What an optimal T2′ certificate looks like

Example 1: the molecule CH₅NOS (SMILES CSON) with its C–S bond stretched to 2.75 Å, in 6-31G

The molecule CH₅NOS (SMILES CSON), with its C–S bond stretched from 1.82 to 2.75 Å. Its nuclei are fixed at these points, in Å:
C 0.09 −1.446 −1.95
S −0.158 0.854 −0.464
O 0.538 0.392 0.962
N −0.336 −0.308 1.861
H5 1.136 −1.731 −2.008
H6 −0.505 −2.231 −1.493
H7 −0.294 −1.21 −2.936
H8 0.196 −1.115 2.178
H9 −0.495 0.315 2.651
We keep 26 electrons in 42 localized RHF/6-31G orbitals, and freeze 16 core electrons. Filled in Hartree–Fock: 1 = σ(C–S), 2 = σ(C–H5), 3 = σ(C–H6), 4 = σ(C–H7), 5 = s(S), 6 = p(S), 7 = σ(S–O), 8 = sp(O), 9 = p(O), 10 = σ(O–N), 11 = sp(N), 12 = σ(N–H8), 13 = σ(N–H9). Empty: 14 = σ*(C–S), 15 = σ*(C–H5), 16 = σ*(C–H6), 17 = σ*(C–H7), 18 = σ*(S–O), 19 = σ*(O–N), 20 = σ*(N–H8), 21 = σ*(N–H9). Outer (empty, and beyond the valence shells): 22–25 = s, px, py, pz on C; 26–29 = s, px, py, pz on S; 30–33 = s, px, py, pz on O; 34–37 = s, px, py, pz on N; 38 = s on H5; 39 = s on H6; 40 = s on H7; 41 = s on H8; 42 = s on H9.

H is the Hamiltonian in these orbitals, defined by its integrals rounded to doubles, and E₀ is its lowest singlet energy, in this finite basis and not the continuum. Energies are in millihartree, measured from the Hartree–Fock energy, rounded to −567.28176 hartree. Hartree–Fock means the solution that our iterations reach, which need not be the lowest. Bounds are proved, rounding errors included, and other numbers are only computed. The bounds are rounded outwards, and the windows between them come from the printed numbers. A solve can stop short of its optimum, usually by under 0.1 millihartree, so two solves of the same program can differ slightly.

A lower bound L comes from a semidefinite program that writes H − L as a sum of squares, plus terms that vanish at this electron number and spin. The P, Q and G conditions supply the squares O†O in which O is a sum of terms a_p a_q (P), of terms a†_p a†_q (Q), or of terms a†_p a_q and a constant (G). The T2′ condition supplies (C + u)†(C + u) + (C + v)(C + v)†, whose three-body parts cancel. Here C is a sum of cubic terms a†_p a_q a_r, and u and v are sums of single annihilators. We use the doublet part of T2′, in which C has spin ½ and is a sum of terms E_pq a_r, where E_pq = a†_p↑ a_q↑ + a†_p↓ a_q↓. The dual program minimizes the energy over one- and two-electron density matrices that give the vanishing terms a zero mean and no allowed square a negative one. No real state need have these relaxed density matrices. A square's mean is a quadratic form in its coefficients, so each condition says that this form's matrix has no negative eigenvalue. To write it, we normal-order the terms with respect to Hartree–Fock, and count distinct products of spin-orbital operators as orthonormal.

An upper bound comes from a trial state, for which we try two or more choices of orbitals and starting point, suggested by a rough solve with T2′, and keep the most promising. Apart from the bound, we compute the state's second-order perturbation correction, from a random sample of its terms if there are too many to sum. After the rough solve, each solve starts near the trial state's density matrices or from an earlier solution, so a relaxed value that hardly affects the lower bound can stay too close to the trial state's.

A selected-CI trial state of about 1 million determinants in localized orbitals gives E₀ ≤ −445.5, and second-order perturbation theory would lower its energy by 16.4. P, Q and G give E₀ ≥ −598.2, so the window between the bounds is 152.7 wide. Adding T2′ gives E₀ ≥ −469.4, a window of 23.9.

Where the energy is. The pair energy of two occupied orbitals is the mean of the terms of H that move an electron from each into the empty orbitals.
pair (a selection) | in the trial state | relaxed, with P, Q and G | relaxed, with T2′ too
1,1: σ(C–S), σ(C–S) | −39.0 | −39.6 | −39.0
3,3: σ(C–H6), σ(C–H6) | −17.8 | −23.3 | −18.6
4,4: σ(C–H7), σ(C–H7) | −17.8 | −23.3 | −18.5
7,7: σ(S–O), σ(S–O) | −16.9 | −21.7 | −17.5
7,9: σ(S–O), p(O) | −15.9 | −20.0 | −17.2
7,10: σ(S–O), σ(O–N) | −12.7 | −16.0 | −13.7
8,8: sp(O), sp(O) | −9.9 | −15.7 | −10.6
9,10: p(O), σ(O–N) | −14.2 | −18.4 | −15.4
10,10: σ(O–N), σ(O–N) | −24.0 | −29.1 | −24.6
11,11: sp(N), sp(N) | −11.2 | −16.6 | −12.1
13,13: σ(N–H9), σ(N–H9) | −18.7 | −25.2 | −19.4

Where the slack is. The certificate isn't unique, since a conserved quantity such as N̂ times an annihilator can be moved between C and u and v. We move all of those out of C, which makes its coefficients traceless. A block's weight is the sum of its squared coefficients, its rank counts its orthogonal squares that weigh over 1 millihartree, and its slack is the mean of its squares in the trial state. The slacks add up to the window, apart from rounding. A spin multiplet of squares counts once in the rank, and in full in the weight. With T2′, the ranks can depend on how many squares our solver starts with, and need not be what the optimum requires. With P, Q and G alone:
block | rank | weight | slack
singlet P | 370 | 17000 | 12.85
triplet P | 277 | 37000 | 12.61
singlet Q | 44 | 3800 | 13.02
triplet Q | 13 | 1200 | 2.94
singlet G | 332 | 48000 | 85.99
triplet G | 207 | 21000 | 25.16
With T2′:
block | rank | weight | slack
singlet P | 118 | 7300 | 0.30
triplet P | 79 | 4200 | 0.01
singlet Q | 9 | 970 | 0.29
triplet Q | 0 | under 1 | 0.00
singlet G | 35 | 4100 | 3.41
triplet G | 13 | 230 | 0.00
T2′ | 46 | 61000 | 19.82

Dressed annihilators. The Hartree–Fock state is annihilated by a_s if s is empty and by a†_s if s is filled. So call a_s the leading term of s, in u if s is empty and in v if it is filled. Let Z be the Gram matrix of the T2′ squares' coefficients, shared equally between the two spins, and let W be its block on the leading terms. Column s of Z W⁻¹ defines a square τ_s with the coefficient 1 on the leading term of s and 0 on the other leading terms. With no repulsion, W could be f − μ on the empty orbitals and μ − f on the filled ones, for the Fock matrix f and a Fermi level μ. The table compares them, for the valence orbitals and one outer orbital of each type. It then gives, in thousandths, the trial state's mean of the leading term's square alone (n_s or 1 − n_s, for one spin), its mean of τ_s, and the mean of τ_s at the relaxed density matrices of P, Q and G, where a negative value is a violation. We start the solver with each W_ss near |f_ss − μ|. We stop it once the bound has settled, so a W_ss that hardly affects the bound can still be well off its optimal value.
orbital (a selection) | f_ss | W_ss | leading term alone | τ_s | τ_s, relaxed
1 σ(C–S) | −385 | 124 | 112.7 | 3.94 | −19.3
2 σ(C–H5) | −717 | 356 | 13.3 | 0.71 | −7.1
3 σ(C–H6) | −717 | 354 | 13.3 | 0.73 | −7.1
4 σ(C–H7) | −719 | 358 | 13.3 | 0.73 | −7.2
5 s(S) | −773 | 436 | 10.6 | 1.08 | −9.8
6 p(S) | −370 | 68 | 7.4 | 2.16 | 5.5
7 σ(S–O) | −945 | 578 | 18.1 | 1.19 | −7.6
8 sp(O) | −849 | 444 | 9.5 | 1.32 | −4.8
9 p(O) | −535 | 168 | 22.5 | 3.52 | −10.8
10 σ(O–N) | −847 | 501 | 23.5 | 1.26 | −10.2
11 sp(N) | −510 | 148 | 11.3 | 1.80 | 1.6
12 σ(N–H8) | −845 | 505 | 12.8 | 0.77 | −7.1
13 σ(N–H9) | −844 | 506 | 12.9 | 0.83 | −7.1
14 σ*(C–S) | 55 | 33 | 124.8 | 8.80 | −27.9
15 σ*(C–H5) | 590 | 514 | 10.9 | 0.54 | −3.7
16 σ*(C–H6) | 591 | 514 | 10.9 | 0.54 | −3.7
17 σ*(C–H7) | 591 | 515 | 10.8 | 0.52 | −3.7
18 σ*(S–O) | 273 | 172 | 22.4 | 1.93 | −11.9
19 σ*(O–N) | 420 | 258 | 25.0 | 1.71 | −13.6
20 σ*(N–H8) | 571 | 455 | 11.2 | 0.58 | −3.8
21 σ*(N–H9) | 570 | 456 | 11.3 | 0.58 | −3.7
22 outer s(C) | 1173 | 1080 | 1.0 | 0.14 | −0.5
23 outer px(C) | 748 | 695 | 1.8 | 0.26 | −1.0
26 outer s(S) | 586 | 512 | 3.5 | 0.45 | −1.7
27 outer px(S) | 564 | 508 | 4.3 | 0.41 | −1.8
30 outer s(O) | 1763 | 1567 | 3.2 | 0.23 | −1.5
31 outer px(O) | 1308 | 1128 | 5.1 | 0.37 | −2.0
34 outer s(N) | 1511 | 1351 | 2.0 | 0.19 | −0.5
35 outer px(N) | 980 | 849 | 5.0 | 0.35 | −1.3
38 outer s(H5) | 860 | 775 | 1.2 | 0.15 | −0.1

Off the diagonal:
orbitals (a selection) | f_st | W_st
7,8 (occupied) | −306 | 265
8,10 (occupied) | −211 | 185
12,13 (occupied) | −183 | 163
5,7 (occupied) | −178 | 151
20,41 (empty) | 395 | 334
21,42 (empty) | 393 | 332
15,23 (empty) | −147 | −113
18,30 (empty) | 144 | 115

Double excitations. If the state has the amplitude t on the excitation i↑ j↓ → a↑ b↓, then to first order τ_a needs the term −t E_bj a_i and τ_i the term t E_jb a_a, in order to vanish on it. First-order perturbation theory with the diagonal of f gives t = −(ai|bj)/Δ, where Δ = f_aa + f_bb − f_ii − f_jj. The trial state's counterpart is ⟨a†_a↑ a†_b↓ a_j↓ a_i↑⟩.
i,j → a,b (a selection) | (ai|bj) | Δ | first-order t | trial state | coefficient in τ_a | in τ_i
1,1 → 14,14: σ(C–S), σ(C–S) → σ*(C–S), σ*(C–S) | 136 | 880 | −0.155 | −0.272 | 0.337 | −0.332
1,5 → 14,14: σ(C–S), s(S) → σ*(C–S), σ*(C–S) | −6 | 1268 | 0.005 | 0.036 | −0.043 | 0.043
1,9 → 14,14: σ(C–S), p(O) → σ*(C–S), σ*(C–S) | 17 | 1030 | −0.017 | −0.069 | 0.112 | −0.065
2,2 → 38,38: σ(C–H5), σ(C–H5) → outer s(H5), outer s(H5) | 72 | 3154 | −0.023 | −0.025 | 0.027 | −0.018
3,3 → 16,16: σ(C–H6), σ(C–H6) → σ*(C–H6), σ*(C–H6) | 157 | 2616 | −0.060 | −0.081 | 0.075 | −0.065
3,3 → 39,39: σ(C–H6), σ(C–H6) → outer s(H6), outer s(H6) | 72 | 3158 | −0.023 | −0.025 | 0.027 | −0.018
4,4 → 40,40: σ(C–H7), σ(C–H7) → outer s(H7), outer s(H7) | 73 | 3156 | −0.023 | −0.025 | 0.027 | −0.018
5,5 → 18,18: s(S), s(S) → σ*(S–O), σ*(S–O) | 64 | 2092 | −0.031 | −0.041 | 0.039 | −0.052
5,7 → 18,18: s(S), σ(S–O) → σ*(S–O), σ*(S–O) | −17 | 2264 | 0.008 | 0.023 | −0.027 | 0.023
6,6 → 18,18: p(S), p(S) → σ*(S–O), σ*(S–O) | 23 | 1286 | −0.018 | −0.026 | 0.032 | −0.049
6,6 → 27,27: p(S), p(S) → outer px(S), outer px(S) | 53 | 1868 | −0.028 | −0.034 | 0.035 | −0.012
7,7 → 18,18: σ(S–O), σ(S–O) → σ*(S–O), σ*(S–O) | 148 | 2436 | −0.061 | −0.079 | 0.073 | −0.086
7,9 → 18,32: σ(S–O), p(O) → σ*(S–O), outer py(O) | 78 | 3049 | −0.026 | −0.023 | 0.023 | −0.026
7,10 → 18,19: σ(S–O), σ(O–N) → σ*(S–O), σ*(O–N) | −72 | 2485 | 0.029 | 0.026 | −0.025 | 0.030
8,8 → 31,31: sp(O), sp(O) → outer px(O), outer px(O) | 81 | 4314 | −0.019 | −0.024 | 0.025 | −0.019
9,7 → 14,18: p(O), σ(S–O) → σ*(C–S), σ*(S–O) | 39 | 1808 | −0.022 | −0.024 | 0.029 | −0.033
9,9 → 14,14: p(O), p(O) → σ*(C–S), σ*(C–S) | 22 | 1180 | −0.019 | −0.028 | 0.032 | −0.048
9,9 → 32,32: p(O), p(O) → outer py(O), outer py(O) | 114 | 3662 | −0.031 | −0.033 | 0.035 | −0.016
10,9 → 19,32: σ(O–N), p(O) → σ*(O–N), outer py(O) | −78 | 3098 | 0.025 | 0.022 | −0.024 | 0.026
10,10 → 19,19: σ(O–N), σ(O–N) → σ*(O–N), σ*(O–N) | 203 | 2534 | −0.080 | −0.103 | 0.099 | −0.106
11,11 → 19,19: sp(N), sp(N) → σ*(O–N), σ*(O–N) | 40 | 1860 | −0.022 | −0.030 | 0.030 | −0.051
11,11 → 35,35: sp(N), sp(N) → outer px(N), outer px(N) | 82 | 2980 | −0.028 | −0.033 | 0.034 | −0.012
12,12 → 20,20: σ(N–H8), σ(N–H8) → σ*(N–H8), σ*(N–H8) | 172 | 2832 | −0.061 | −0.079 | 0.072 | −0.070
13,13 → 21,21: σ(N–H9), σ(N–H9) → σ*(N–H9), σ*(N–H9) | 172 | 2828 | −0.061 | −0.079 | 0.071 | −0.070

Other terms. These are the largest coefficients of E_pq a_r in some of the τ_s. Before each we give the integral (sr|pq), to which its product with a†_s contributes.

τ_7, led by σ(S–O):
p,q,r | (sr|pq) | coefficient
8,8,18: sp(O), sp(O), σ*(S–O) | −179 | 0.13
5,5,18: s(S), s(S), σ*(S–O) | 80 | −0.12
9,9,18: p(O), p(O), σ*(S–O) | −181 | 0.12
6,6,18: p(S), p(S), σ*(S–O) | 62 | −0.11
31,31,18: outer px(O), outer px(O), σ*(S–O) | −135 | 0.10
27,27,18: outer px(S), outer px(S), σ*(S–O) | 41 | −0.10
32,32,18: outer py(O), outer py(O), σ*(S–O) | −133 | 0.09
29,29,18: outer pz(S), outer pz(S), σ*(S–O) | 41 | −0.09

τ_9, led by p(O):
p,q,r | (sr|pq) | coefficient
8,8,9: sp(O), sp(O), p(O) | 722 | −0.26
4,4,14: σ(C–H7), σ(C–H7), σ*(C–S) | 36 | −0.21
17,17,14: σ*(C–H7), σ*(C–H7), σ*(C–S) | 35 | −0.21
2,2,14: σ(C–H5), σ(C–H5), σ*(C–S) | 34 | −0.21
30,30,9: outer s(O), outer s(O), p(O) | 572 | −0.21
3,3,14: σ(C–H6), σ(C–H6), σ*(C–S) | 34 | −0.21
15,15,14: σ*(C–H5), σ*(C–H5), σ*(C–S) | 33 | −0.21
24,24,14: outer py(C), outer py(C), σ*(C–S) | 32 | −0.21

τ_10, led by σ(O–N):
p,q,r | (sr|pq) | coefficient
11,11,19: sp(N), sp(N), σ*(O–N) | −143 | 0.18
35,35,19: outer px(N), outer px(N), σ*(O–N) | −101 | 0.16
12,12,19: σ(N–H8), σ(N–H8), σ*(O–N) | −124 | 0.16
20,20,19: σ*(N–H8), σ*(N–H8), σ*(O–N) | −112 | 0.16
13,13,19: σ(N–H9), σ(N–H9), σ*(O–N) | −125 | 0.16
21,21,19: σ*(N–H9), σ*(N–H9), σ*(O–N) | −112 | 0.16
37,37,19: outer pz(N), outer pz(N), σ*(O–N) | −96 | 0.15
8,8,19: sp(O), sp(O), σ*(O–N) | 192 | −0.15

τ_14, led by σ*(C–S):
p,q,r | (sr|pq) | coefficient
2,2,1: σ(C–H5), σ(C–H5), σ(C–S) | 133 | 0.53
3,3,1: σ(C–H6), σ(C–H6), σ(C–S) | 133 | 0.53
15,15,1: σ*(C–H5), σ*(C–H5), σ(C–S) | 129 | 0.52
4,4,1: σ(C–H7), σ(C–H7), σ(C–S) | 133 | 0.52
16,16,1: σ*(C–H6), σ*(C–H6), σ(C–S) | 129 | 0.52
17,17,1: σ*(C–H7), σ*(C–H7), σ(C–S) | 128 | 0.52
5,5,1: s(S), s(S), σ(C–S) | −127 | −0.52
5,1,5: s(S), σ(C–S), s(S) | −44 | −0.45

How the squares rebuild H. The term a†_s↑ a†_p↓ a_q↓ a_r↑ has the coefficient (sr|pq) in H. The T2′ squares supply it through products of a cubic term with a single operator from u or v, which can carry any of the four indices, and through products of two cubic terms. Up to rounding, the parts in each row add up to the integral.
integral (a selection) | value | single s | single r | single p | single q | two cubic terms | P | Q and G
(4,40|17,40) | −74 | −11 | −28 | 1 | −26 | 2 | −11 | −1
(5,6|5,6) | 99 | 8 | 5 | 8 | 5 | 2 | 0 | 71
(5,6|26,27) | 56 | 27 | 7 | 5 | 7 | 9 | 0 | 0
(8,9|8,9) | 107 | 15 | 4 | 15 | 4 | 0 | 0 | 68
(8,9|30,32) | 69 | 21 | 10 | 7 | 24 | 8 | 0 | 0
(10,19|10,19) | 203 | 47 | 27 | 47 | 27 | 11 | 2 | 42
(12,20|12,20) | 172 | 33 | 38 | 33 | 38 | −6 | 13 | 23
(13,42|21,42) | −71 | −14 | −20 | 1 | −26 | 3 | −14 | 0
(16,39|16,39) | 86 | −5 | 1 | −5 | 1 | −10 | 104 | 0
(21,42|21,42) | 91 | −4 | −2 | −4 | −2 | −6 | 108 | 1

Example 2: methylhydrazine with its C–N2 bond stretched to 1.65 Å, in 6-31G

The definitions and methods carry over from above, with every symbol now referring to this example.

Methylhydrazine (CH₆N₂, SMILES CNN, with its heavy atoms numbered from the left), with its C–N2 bond stretched from 1.45 to 1.65 Å. Its nuclei are fixed at these points, in Å:
C −0.025 0.316 −1.278
N2 0.147 −0.604 0.082
N3 −0.027 0.103 1.297
H4 0.77 1.064 −1.296
H5 −0.995 0.836 −1.335
H6 0.082 −0.327 −2.148
H7 −0.53 −1.363 0.079
H8 −0.825 0.747 1.256
H9 0.81 0.656 1.46
We keep 20 electrons in 36 localized RHF/6-31G orbitals, and freeze 6 core electrons. Filled in Hartree–Fock: 1 = σ(C–N2), 2 = σ(C–H4), 3 = σ(C–H5), 4 = σ(C–H6), 5 = sp(N2), 6 = σ(N2–N3), 7 = σ(N2–H7), 8 = sp(N3), 9 = σ(N3–H8), 10 = σ(N3–H9). Empty: 11 = σ*(C–N2), 12 = σ*(C–H4), 13 = σ*(C–H5), 14 = σ*(C–H6), 15 = σ*(N2–N3), 16 = σ*(N2–H7), 17 = σ*(N3–H8), 18 = σ*(N3–H9). Outer (empty, and beyond the valence shells): 19–22 = s, px, py, pz on C; 23–26 = s, px, py, pz on N2; 27–30 = s, px, py, pz on N3; 31 = s on H4; 32 = s on H5; 33 = s on H6; 34 = s on H7; 35 = s on H8; 36 = s on H9.

Energies are in millihartree, measured from the Hartree–Fock energy, rounded to −150.11330 hartree.

A selected-CI trial state of about 1.9 million determinants in localized orbitals gives E₀ ≤ −354.0, and second-order perturbation theory would lower its energy by 6.1. P, Q and G give E₀ ≥ −470.7, so the window between the bounds is 116.7 wide. Adding T2′ gives E₀ ≥ −363.7, a window of 9.7.

Where the energy is.
pair (a selection) | in the trial state | relaxed, with P, Q and G | relaxed, with T2′ too
1,1: σ(C–N2), σ(C–N2) | −21.6 | −27.6 | −22.0
1,5: σ(C–N2), sp(N2) | −11.8 | −15.7 | −12.5
2,2: σ(C–H4), σ(C–H4) | −18.4 | −24.0 | −18.8
3,3: σ(C–H5), σ(C–H5) | −18.5 | −24.2 | −18.9
4,4: σ(C–H6), σ(C–H6) | −18.3 | −23.9 | −18.7
5,5: sp(N2), sp(N2) | −11.4 | −16.6 | −11.9
7,7: σ(N2–H7), σ(N2–H7) | −18.8 | −25.5 | −19.2
8,8: sp(N3), sp(N3) | −11.2 | −15.8 | −11.7
9,9: σ(N3–H8), σ(N3–H8) | −19.2 | −25.1 | −19.6
10,10: σ(N3–H9), σ(N3–H9) | −19.0 | −24.9 | −19.4

Where the slack is. With P, Q and G alone:
block | rank | weight | slack
singlet P | 331 | 19000 | 10.62
triplet P | 250 | 37000 | 10.74
singlet Q | 27 | 2500 | 7.86
triplet Q | 4 | 610 | 1.86
singlet G | 260 | 43000 | 65.30
triplet G | 153 | 20000 | 20.22
With T2′:
block | rank | weight | slack
singlet P | 123 | 9100 | 0.17
triplet P | 94 | 6600 | 0.02
singlet Q | 3 | 320 | 0.08
triplet Q | 0 | under 1 | 0.00
singlet G | 19 | 2900 | 1.26
triplet G | 11 | 300 | 0.01
T2′ | 39 | 52000 | 8.10

Dressed annihilators.
orbital (a selection) | f_ss | W_ss | leading term alone | τ_s | τ_s, relaxed
1 σ(C–N2) | −680 | 440 | 24.4 | 0.69 | −11.6
2 σ(C–H4) | −677 | 455 | 14.0 | 0.40 | −7.6
3 σ(C–H5) | −678 | 455 | 14.2 | 0.42 | −7.5
4 σ(C–H6) | −680 | 460 | 13.8 | 0.41 | −7.7
5 sp(N2) | −477 | 217 | 12.8 | 0.83 | 2.1
6 σ(N2–N3) | −847 | 586 | 19.0 | 0.54 | −10.8
7 σ(N2–H7) | −831 | 581 | 13.7 | 0.41 | −7.4
8 sp(N3) | −469 | 224 | 12.4 | 0.74 | −0.6
9 σ(N3–H8) | −810 | 568 | 14.0 | 0.37 | −6.1
10 σ(N3–H9) | −812 | 571 | 13.5 | 0.35 | −6.4
11 σ*(C–N2) | 412 | 196 | 24.4 | 0.82 | −12.6
12 σ*(C–H4) | 619 | 420 | 11.0 | 0.25 | −3.1
13 σ*(C–H5) | 608 | 411 | 11.7 | 0.30 | −3.9
14 σ*(C–H6) | 624 | 425 | 10.8 | 0.26 | −3.0
15 σ*(N2–N3) | 566 | 316 | 18.5 | 0.54 | −11.3
16 σ*(N2–H7) | 603 | 391 | 12.0 | 0.29 | −3.9
17 σ*(N3–H8) | 591 | 386 | 12.8 | 0.34 | −4.1
18 σ*(N3–H9) | 601 | 395 | 11.8 | 0.27 | −3.3
19 outer s(C) | 1348 | 1139 | 0.7 | 0.06 | −0.2
20 outer px(C) | 817 | 651 | 2.2 | 0.13 | −1.0
23 outer s(N2) | 1635 | 1391 | 2.1 | 0.09 | −0.6
24 outer px(N2) | 1121 | 906 | 6.0 | 0.15 | −1.4
31 outer s(H4) | 884 | 705 | 1.3 | 0.08 | 0.0

Off the diagonal:
orbitals (a selection) | f_st | W_st
9,10 (occupied) | −177 | 157
6,7 (occupied) | −164 | 142
1,7 (occupied) | −153 | 130
6,10 (occupied) | −149 | 127
16,34 (empty) | 406 | 341
14,33 (empty) | 403 | 338
12,31 (empty) | 401 | 339
13,32 (empty) | 393 | 332

Double excitations.
i,j → a,b (a selection) | (ai|bj) | Δ | first-order t | trial state | coefficient in τ_a | in τ_i
1,1 → 11,11: σ(C–N2), σ(C–N2) → σ*(C–N2), σ*(C–N2) | 171 | 2184 | −0.078 | −0.107 | 0.107 | −0.104
1,5 → 11,24: σ(C–N2), sp(N2) → σ*(C–N2), outer px(N2) | 62 | 2690 | −0.023 | −0.023 | 0.025 | −0.024
1,6 → 11,15: σ(C–N2), σ(N2–N3) → σ*(C–N2), σ*(N2–N3) | −58 | 2505 | 0.023 | 0.023 | −0.024 | 0.023
1,7 → 11,16: σ(C–N2), σ(N2–H7) → σ*(C–N2), σ*(N2–H7) | −60 | 2526 | 0.024 | 0.023 | −0.024 | 0.024
2,2 → 12,12: σ(C–H4), σ(C–H4) → σ*(C–H4), σ*(C–H4) | 158 | 2592 | −0.061 | −0.083 | 0.078 | −0.068
2,2 → 31,31: σ(C–H4), σ(C–H4) → outer s(H4), outer s(H4) | 75 | 3122 | −0.024 | −0.026 | 0.024 | −0.020
3,3 → 13,13: σ(C–H5), σ(C–H5) → σ*(C–H5), σ*(C–H5) | 157 | 2572 | −0.061 | −0.083 | 0.077 | −0.070
3,3 → 32,32: σ(C–H5), σ(C–H5) → outer s(H5), outer s(H5) | 76 | 3118 | −0.024 | −0.027 | 0.025 | −0.021
4,4 → 14,14: σ(C–H6), σ(C–H6) → σ*(C–H6), σ*(C–H6) | 158 | 2608 | −0.061 | −0.082 | 0.077 | −0.066
4,4 → 33,33: σ(C–H6), σ(C–H6) → outer s(H6), outer s(H6) | 74 | 3122 | −0.024 | −0.026 | 0.023 | −0.020
5,5 → 15,15: sp(N2), sp(N2) → σ*(N2–N3), σ*(N2–N3) | 34 | 2086 | −0.016 | −0.022 | 0.024 | −0.031
5,5 → 24,24: sp(N2), sp(N2) → outer px(N2), outer px(N2) | 96 | 3196 | −0.030 | −0.037 | 0.038 | −0.023
6,6 → 15,15: σ(N2–N3), σ(N2–N3) → σ*(N2–N3), σ*(N2–N3) | 190 | 2826 | −0.067 | −0.086 | 0.082 | −0.083
7,7 → 16,16: σ(N2–H7), σ(N2–H7) → σ*(N2–H7), σ*(N2–H7) | 172 | 2868 | −0.060 | −0.079 | 0.070 | −0.069
8,8 → 29,29: sp(N3), sp(N3) → outer py(N3), outer py(N3) | 60 | 2978 | −0.020 | −0.023 | 0.023 | −0.015
8,8 → 30,30: sp(N3), sp(N3) → outer pz(N3), outer pz(N3) | 68 | 2936 | −0.023 | −0.028 | 0.029 | −0.015
9,9 → 17,17: σ(N3–H8), σ(N3–H8) → σ*(N3–H8), σ*(N3–H8) | 173 | 2802 | −0.062 | −0.082 | 0.072 | −0.073
9,9 → 35,35: σ(N3–H8), σ(N3–H8) → outer s(H8), outer s(H8) | 73 | 3458 | −0.021 | −0.022 | 0.022 | −0.019
10,10 → 18,18: σ(N3–H9), σ(N3–H9) → σ*(N3–H9), σ*(N3–H9) | 172 | 2826 | −0.061 | −0.080 | 0.071 | −0.070

Other terms.

τ_2, led by σ(C–H4):
p,q,r | (sr|pq) | coefficient
31,31,2: outer s(H4), outer s(H4), σ(C–H4) | 493 | −0.20
12,12,2: σ*(C–H4), σ*(C–H4), σ(C–H4) | 633 | −0.18
31,31,12: outer s(H4), outer s(H4), σ*(C–H4) | −115 | 0.16
31,12,31: outer s(H4), σ*(C–H4), outer s(H4) | −74 | 0.16
2,2,2: σ(C–H4), σ(C–H4), σ(C–H4) | 685 | −0.12
31,12,12: outer s(H4), σ*(C–H4), σ*(C–H4) | −34 | 0.11
12,31,2: σ*(C–H4), outer s(H4), σ(C–H4) | 126 | −0.09
12,2,12: σ*(C–H4), σ(C–H4), σ*(C–H4) | 158 | −0.08

τ_6, led by σ(N2–N3):
p,q,r | (sr|pq) | coefficient
8,8,15: sp(N3), sp(N3), σ*(N2–N3) | −138 | 0.12
30,30,15: outer pz(N3), outer pz(N3), σ*(N2–N3) | −107 | 0.12
18,18,15: σ*(N3–H9), σ*(N3–H9), σ*(N2–N3) | −114 | 0.11
17,17,15: σ*(N3–H8), σ*(N3–H8), σ*(N2–N3) | −115 | 0.11
29,29,15: outer py(N3), outer py(N3), σ*(N2–N3) | −97 | 0.10
10,10,15: σ(N3–H9), σ(N3–H9), σ*(N2–N3) | −122 | 0.10
9,9,15: σ(N3–H8), σ(N3–H8), σ*(N2–N3) | −123 | 0.10
5,5,15: sp(N2), sp(N2), σ*(N2–N3) | 142 | −0.10

How the squares rebuild H.
integral (a selection) | value | single s | single r | single p | single q | two cubic terms | P | Q and G
(2,31|12,31) | −74 | −16 | −21 | 1 | −24 | 3 | −17 | −1
(3,32|13,32) | −74 | −16 | −21 | 1 | −24 | 3 | −17 | −1
(5,7|23,25) | −29 | −9 | −10 | −4 | −2 | −3 | 0 | 0
(6,8|27,29) | −28 | −12 | −7 | −2 | −2 | −5 | 0 | −1
(6,15|6,15) | 190 | 46 | 28 | 46 | 28 | 8 | 2 | 33
(8,9|8,9) | 38 | 5 | −1 | 5 | −1 | −5 | 1 | 34
(8,10|8,10) | 38 | 4 | −1 | 4 | −1 | −5 | 1 | 37
(9,17|9,17) | 173 | 39 | 33 | 39 | 33 | −5 | 11 | 22
(16,34|16,34) | 92 | −4 | −11 | −4 | −11 | −7 | 128 | 1
(18,36|18,36) | 91 | −4 | −6 | −4 | −6 | −8 | 117 | 1